Solvable potentials from below for a Coulomb-plus-linear potential in three dimensions

(a) A particle in three dimensions has H = −∇² + V with V = 9r − 1/r (ħ²/2m = 1). E₀ < E₁ < … are its levels with angular momentum ℓ = 1. Bound the first levels from below, each by its own solvable potential, and enclose the spacing E₁ − E₀.
(b) As in (a), with V = 9r − 4/r.
(c) As in (a), with V = 9r − 10/r.

Bounds are rounded outwards (lower ones down, upper ones up). Percentages and bounds on E₁ − E₀ come from the rounded numbers as printed.

(a) Writing ψ = rYf(r), with Y a spherical harmonic, makes f a radial function in 5 dimensions, with ∇²f = f″ + 4f′/r and weight r⁴.

By the min–max principle, V ≥ V₀ + C everywhere puts each level at least C above the matching level of V₀. The best V₀ can differ for each n.

Level n = 0. The Coulomb potential V₀ = −8/r has levels eₙ = −16/(n + 2)². Since
  r(V − V₀ − 79/5) = 9r² − 79r/5 + 7 = 9(r − 79/90)² + 59/900 ≥ 0
min–max gives E₀ ≥ −4 + 79/5 = 59/5.

Level n = 1. The Coulomb potential V₀ = −29/(2r) has levels eₙ = −841/(16(n + 2)²). Since
  r(V − V₀ − 22) = 9r² − 22r + 27/2 = 9(r − 11/9)² + 1/18 ≥ 0
min–max gives E₁ ≥ −841/144 + 22 = 2327/144.

Level n = 2. The Coulomb potential V₀ = −20/r has levels eₙ = −100/(n + 2)². Since
  r(V − V₀ − 26) = 9r² − 26r + 19 = 9(r − 13/9)² + 2/9 ≥ 0
min–max gives E₂ ≥ −25/4 + 26 = 79/4.

Upper bounds. The eigenvalues of H on any two-dimensional subspace, its Ritz values, lie above E₀ and E₁ in turn. Take φ = r² e^(−4r) and the orthogonal χ = (r − 9/8)φ. Matrix elements are taken as (g, Hh) = ∫(g′h′ + Vgh). Averaging over the normalized φ², ⟨rⁿ⁺¹⟩/⟨rⁿ⟩ = (n + 9)/8, so ⟨1/r²⟩ = 8/7, ⟨1/r⟩ = 1, ⟨r⟩ = 9/8, ⟨r²⟩ = 45/32 and ⟨r³⟩ = 495/256. Then
  (φ, Hφ) = ⟨9r + 16 − 17/r + 4/r²⟩ = 81/8 + 16 − 17 + 32/7 = 767/56
  (φ, Hχ) = ⟨9r² + 47r/8 − 39 + 201/(8r) − 9/(2r²)⟩ = 405/32 + 423/64 − 39 + 201/8 − 36/7 = 111/448
  (χ, Hχ) = ⟨9r³ − 17r²/4 − 3175r/64 + 153/2 − 2241/(64r) + 81/(16r²)⟩ = 4455/256 − 765/128 − 28575/512 + 153/2 − 2241/64 + 81/14 = 10341/3584
  ‖χ‖² = ⟨r² − 9r/4 + 81/64⟩ = 45/32 − 81/32 + 81/64 = 9/64
The Ritz values solve (E − 767/56)(E − 1149/56) = 1369/3136, so E₀ ≤ 479/28 − √((191/56)² + 1369/3136) < 13.7 and E₁ ≤ 479/28 + √((191/56)² + 1369/3136) < 20.6.

So 11.8 ≤ E₀ ≤ 13.7 and 16.1 ≤ E₁ ≤ 20.6, which gives 2.4 ≤ E₁ − E₀ ≤ 8.8. Numerically (not certified) the levels are 13.46, 20.27 and 26.12, so the lower bounds 11.8, 16.1 and 19.7 miss by 24%, 61% and 94% of the first spacing.

(b) Level n = 0. The Coulomb potential V₀ = −10/r has levels eₙ = −25/(n + 2)². Since
  r(V − V₀ − 44/3) = 9r² − 44r/3 + 6 = 9(r − 22/27)² + 2/81 ≥ 0
min–max gives E₀ ≥ −25/4 + 44/3 = 101/12.

Level n = 1. The Coulomb potential V₀ = −16/r has levels eₙ = −64/(n + 2)². Since
  r(V − V₀ − 83/4) = 9r² − 83r/4 + 12 = 9(r − 83/72)² + 23/576 ≥ 0
min–max gives E₁ ≥ −64/9 + 83/4 = 491/36.

Level n = 2. The Coulomb potential V₀ = −24/r has levels eₙ = −144/(n + 2)². Since
  r(V − V₀ − 134/5) = 9r² − 134r/5 + 20 = 9(r − 67/45)² + 11/225 ≥ 0
min–max gives E₂ ≥ −9 + 134/5 = 89/5.

Upper bounds. Take φ = r e^(−7r/2) and the orthogonal χ = (r − 1)φ. Averaging over the normalized φ², ⟨rⁿ⁺¹⟩/⟨rⁿ⟩ = (n + 7)/7, so ⟨1/r²⟩ = 49/30, ⟨1/r⟩ = 7/6, ⟨r⟩ = 1, ⟨r²⟩ = 8/7 and ⟨r³⟩ = 72/49. Then
  (φ, Hφ) = ⟨9r + 49/4 − 11/r + 1/r²⟩ = 9 + 49/4 − 77/6 + 49/30 = 201/20
  (φ, Hχ) = ⟨9r² + 13r/4 − 107/4 + 13/r − 1/r²⟩ = 72/7 + 13/4 − 107/4 + 91/6 − 49/30 = 67/210
  (χ, Hχ) = ⟨9r³ − 23r²/4 − 67r/2 + 181/4 − 15/r + 1/r²⟩ = 648/49 − 46/7 − 67/2 + 181/4 − 35/2 + 49/30 = 7457/2940
  ‖χ‖² = ⟨r² − 2r + 1⟩ = 8/7 − 2 + 1 = 1/7
The Ritz values solve (E − 201/20)(E − 7457/420) = 4489/6300, so E₀ ≤ 5839/420 − √((809/210)² + 4489/6300) < 10.0 and E₁ ≤ 5839/420 + √((809/210)² + 4489/6300) < 17.9.

So 8.4 ≤ E₀ ≤ 10.0 and 13.6 ≤ E₁ ≤ 17.9, which gives 3.6 ≤ E₁ − E₀ ≤ 9.5. Numerically (not certified) the levels are 9.89, 17.53 and 23.81, so the lower bounds 8.4, 13.6 and 17.8 miss by 20%, 51% and 79% of the first spacing.

(c) Level n = 0. The Coulomb potential V₀ = −14/r has levels eₙ = −49/(n + 2)². Since
  r(V − V₀ − 12) = 9r² − 12r + 4 = 9(r − 2/3)² ≥ 0
min–max gives E₀ ≥ −49/4 + 12 = −1/4.

Level n = 1. The Coulomb potential V₀ = −20/r has levels eₙ = −100/(n + 2)². Since
  r(V − V₀ − 94/5) = 9r² − 94r/5 + 10 = 9(r − 47/45)² + 41/225 ≥ 0
min–max gives E₁ ≥ −100/9 + 94/5 = 346/45.

Level n = 2. The Coulomb potential V₀ = −24/r has levels eₙ = −144/(n + 2)². Since
  r(V − V₀ − 112/5) = 9r² − 112r/5 + 14 = 9(r − 56/45)² + 14/225 ≥ 0
min–max gives E₂ ≥ −9 + 112/5 = 67/5.

Upper bounds. Take φ = r e^(−4r) and the orthogonal χ = (r − 7/8)φ. Averaging over the normalized φ², ⟨rⁿ⁺¹⟩/⟨rⁿ⟩ = (n + 7)/8, so ⟨1/r²⟩ = 32/15, ⟨1/r⟩ = 4/3, ⟨r⟩ = 7/8, ⟨r²⟩ = 7/8 and ⟨r³⟩ = 63/64. Then
  (φ, Hφ) = ⟨9r + 16 − 18/r + 1/r²⟩ = 63/8 + 16 − 24 + 32/15 = 241/120
  (φ, Hχ) = ⟨9r² + 65r/8 − 36 + 71/(4r) − 7/(8r²)⟩ = 63/8 + 455/64 − 36 + 71/3 − 28/15 = 251/320
  (χ, Hχ) = ⟨9r³ + r²/4 − 3015r/64 + 219/4 − 553/(32r) + 49/(64r²)⟩ = 567/64 + 7/32 − 21105/512 + 219/4 − 553/24 + 49/30 = 9209/7680
  ‖χ‖² = ⟨r² − 7r/4 + 49/64⟩ = 7/8 − 49/32 + 49/64 = 7/64
The Ritz values solve (E − 241/120)(E − 9209/840) = 63001/11200, so E₀ ≤ 227/35 − √((3761/840)² + 63001/11200) < 1.5 and E₁ ≤ 227/35 + √((3761/840)² + 63001/11200) < 11.6.

So −0.3 ≤ E₀ ≤ 1.5 and 7.6 ≤ E₁ ≤ 11.6, which gives 6.1 ≤ E₁ − E₀ ≤ 11.9. Numerically (not certified) the levels are 1.04, 11.34 and 18.79, so the lower bounds −0.3, 7.6 and 13.4 miss by 13%, 36% and 52% of the first spacing.